Handy–Bessis bounds for a linear rotor in the potential 40 cos²θ − 30 cos³θ − 12 cos⁴θ, with M = 2

A linear rigid rotor at an angle θ to a field has H = J² + V, with V = 40 cos²θ − 30 cos³θ − 12 cos⁴θ, in units of its rotational constant. Its angular momentum about the field is M = 2, and J is not truncated. Bound the lowest level of this sector, E₀.

Bounds, including derived ones, are rounded outwards (lower ones down, upper ones up). Widths come from the printed numbers.

Let z = cos θ, with a prime for d/dz. The lowest state has no node, so μₜ = ∫zᵗ Gψ dz, with G = (1 − z²), are the moments of a positive measure. For a test function Gh, (H − E)Gh = GR with
  R = (z² − 1)h″ + 6zh′ + (−12z⁴ − 30z³ + 40z² + 6 − E)h.
At E = E₀, ∫GRψ dz = 0. Taking h = zᵗ gives
  −12μₜ₊₄ − 30μₜ₊₃ + 40μₜ₊₂ + [(t + 2)(t + 3) − E]μₜ − t(t − 1)μₜ₋₂ = 0
With μ₀ = 1, in terms of E, μ₁, μ₂ and μ₃,
  μ₄ = (6 − E + 40μ₂ − 30μ₃)/12
  μ₅ = (−30 + 5E + 24μ₁ − 2Eμ₁ − 200μ₂ + 230μ₃)/24
  μ₆ = (666 − 115E − 360μ₁ + 30Eμ₁ + 4840μ₂ − 12Eμ₂ − 4650μ₃)/144
  μ₇ = (−4530 + 775E + 2616μ₁ − 230Eμ₁ − 32200μ₂ + 60Eμ₂ + 33170μ₃ − 24Eμ₃)/288

Their Hankel matrix must be positive, also when weighted by 1 − z². For instance,
  μ₂μ₄ − μ₃² = (6μ₂ − Eμ₂ + 40μ₂² − 30μ₂μ₃ − 12μ₃²)/12 ≥ 0
Where that fails, some h has R > 0, which the integral above forbids at E₀. At E = 5.7,
  h = z² + 200z + 400
  h′ = 2z + 200
  h″ = 2
  R = −12z⁶ − 2430z⁵ − 10760z⁴ − 4000z³ + 16014.3z² + 1260z + 118
R is positive for −1 < z < 1, with minimum 93 at z ≈ −0.0389. As h > 0 too, the local energy E + R/h exceeds E, and E₀ > 5.7 (Barta).
At E = 9.2,
  h = −z⁶ − 10z⁵ + 30z⁴ + 4z³ − 33z² + 7.1z + 20.6
  h′ = −6z⁵ − 50z⁴ + 120z³ + 12z² − 66z + 7.1
  h″ = −30z⁴ − 200z³ + 360z² + 24z − 66
  R = 12z¹⁰ + 150z⁹ − 100z⁸ − 1348z⁷ + 1413.2z⁶ + 596.8z⁵ − 766.2z⁴ − 50.8z³ + 107.6z² − 4.12z + 0.08
R is positive for −1 < z < 1, with minimum 0.040 at z ≈ 0.0195. Also h > 0, so E₀ > 9.2.
At E = 12,
  h = z² − 0.4z − 0.6
  h′ = 2z − 0.4
  h″ = 2
  R = −12z⁶ − 25.2z⁵ + 59.2z⁴ + 2z³ − 16z² + 1.6
R is positive for −1 < z < 1, with minimum 0.37 at z ≈ 0.414. Here h changes sign at z ≈ −0.600. Kept only where h < 0, so that hR < 0, the test function is a trial state of energy below E, so E₀ < 12.
At E = 9.5,
  h = z⁶ + 0.3z⁵ − 2.3z⁴ − 0.13z³ + 2.3z² − 0.52z − 1.34
  h′ = 6z⁵ + 1.5z⁴ − 9.2z³ − 0.39z² + 4.6z − 0.52
  h″ = 30z⁴ + 6z³ − 27.6z² − 0.78z + 4.6
  R = −12z¹⁰ − 33.6z⁹ + 58.6z⁸ + 82.56z⁷ − 53.2z⁶ − 54.01z⁵ + 18.93z⁴ + 10.735z³ − 1.85z² − 0.52z + 0.09
R is positive for −1 < z < 1, with minimum 0.0075 at z ≈ 0.183. Here h changes sign at z ≈ −0.988, so E₀ < 9.5.
The table has the best bounds found as more moments are used, each with an exactly checked h. Diagonalization guides the search for E. The interval's width is relative to the first excitation energy in this sector, E₁ − E₀ ≈ 10.2.

moments up to | matrix size | E₀ | width | seconds
z⁴ | 3 | [3.9, 64.2] | 5.9 | 0.04
z⁶ | 4 | [6.0, 11.1] | 0.50 | 0.03
z⁸ | 5 | [9.10, 10.1] | 0.098 | 0.04
z¹⁰ | 6 | [9.24, 9.48] | 0.024 | 0.05
z¹² | 7 | [9.374, 9.407] | 0.0032 | 0.06
z¹⁴ | 8 | [9.3877, 9.3921] | 4.3×10⁻⁴ | 0.07
z¹⁶ | 9 | [9.38969, 9.39002] | 3.2×10⁻⁵ | 0.08
z²⁰ | 11 | [9.3898680, 9.3898690] | 9.8×10⁻⁸ | 0.1

With moments up to z⁸: without the matrix weighted by 1 − z², only E₀ ≤ 16.9 is found.

Perturbation theory about the free rotor multiplies its lowest state by 1 + h₁ + h₂ + …, with
  h₁ = (105z − 216z² + 105z³ + 28z⁴)/84
  h₂ = (−63693630z + 63274800z² − 92071980z³ + 103009760z⁴ − 52783731z⁵ − 1820595z⁶ + 7882875z⁷ + 1018710z⁸)/26486460
Its partial sums, of the terms as rounded, compare with the best bounds on E₀ as follows.

order | energy term | sum | (sum − nearer bound)/(E₁ − E₀)
0 and 1 | 78/7 ≈ 11.14 | 11.14 | 0.17
2 | ≈ −4.78 | 6.36 | −0.30
3 | ≈ 8.68 | 15.04 | 0.55
4 | ≈ −14.96 | 0.08 | −0.91
5 | ≈ 21.45 | 21.53 | 1.2
6 | ≈ −20.60 | 0.93 | −0.83

Let E* be the lowest level for M = 3. With test functions (1 − z²)^(3/2) h,
  R = (z² − 1)h″ + 8zh′ + (−12z⁴ − 30z³ + 40z² + 12 − E)h
  −12μₜ₊₄ − 30μₜ₊₃ + 40μₜ₊₂ + [(t + 3)(t + 4) − E]μₜ − t(t − 1)μₜ₋₂ = 0
  μ₄ = (12 − E + 40μ₂ − 30μ₃)/12
  μ₅ = (−60 + 5E + 40μ₁ − 2Eμ₁ − 200μ₂ + 230μ₃)/24
  μ₆ = (1356 − 115E − 600μ₁ + 30Eμ₁ + 4960μ₂ − 12Eμ₂ − 4650μ₃)/144
At E = 14.7,
  h = z⁴ + 0.1z³ − 1.2z² + 0.3z + 0.86
  h′ = 4z³ + 0.3z² − 2.4z + 0.3
  h″ = 12z² + 0.6z − 2.4
  R = −12z⁸ − 31.2z⁷ + 51.4z⁶ + 36.4z⁵ − 26.02z⁴ − 11.07z³ + 4.04z² + 0.99z + 0.078
R is positive for −1 < z < 1, with minimum 0.028 at z ≈ −0.0972. Also h > 0, so E* > 14.7.
At E = 15.7,
  h = −z⁴ + 2.4z² − 0.5z − 1.55
  h′ = −4z³ + 4.8z − 0.5
  h″ = −12z² + 4.8
  R = 12z⁸ + 30z⁷ − 68.8z⁶ − 66z⁵ + 89.3z⁴ + 26.5z³ − 15.68z² − 2.15z + 0.935
R is positive for −1 < z < 1, with minimum 0.090 at z ≈ 0.271. Here h changes sign at z ≈ −0.810, so E* < 15.7.
Moments up to z²⁰ put E* in [15.0101572, 15.0101576], and E* − E₀ in [5.6202882, 5.6202896].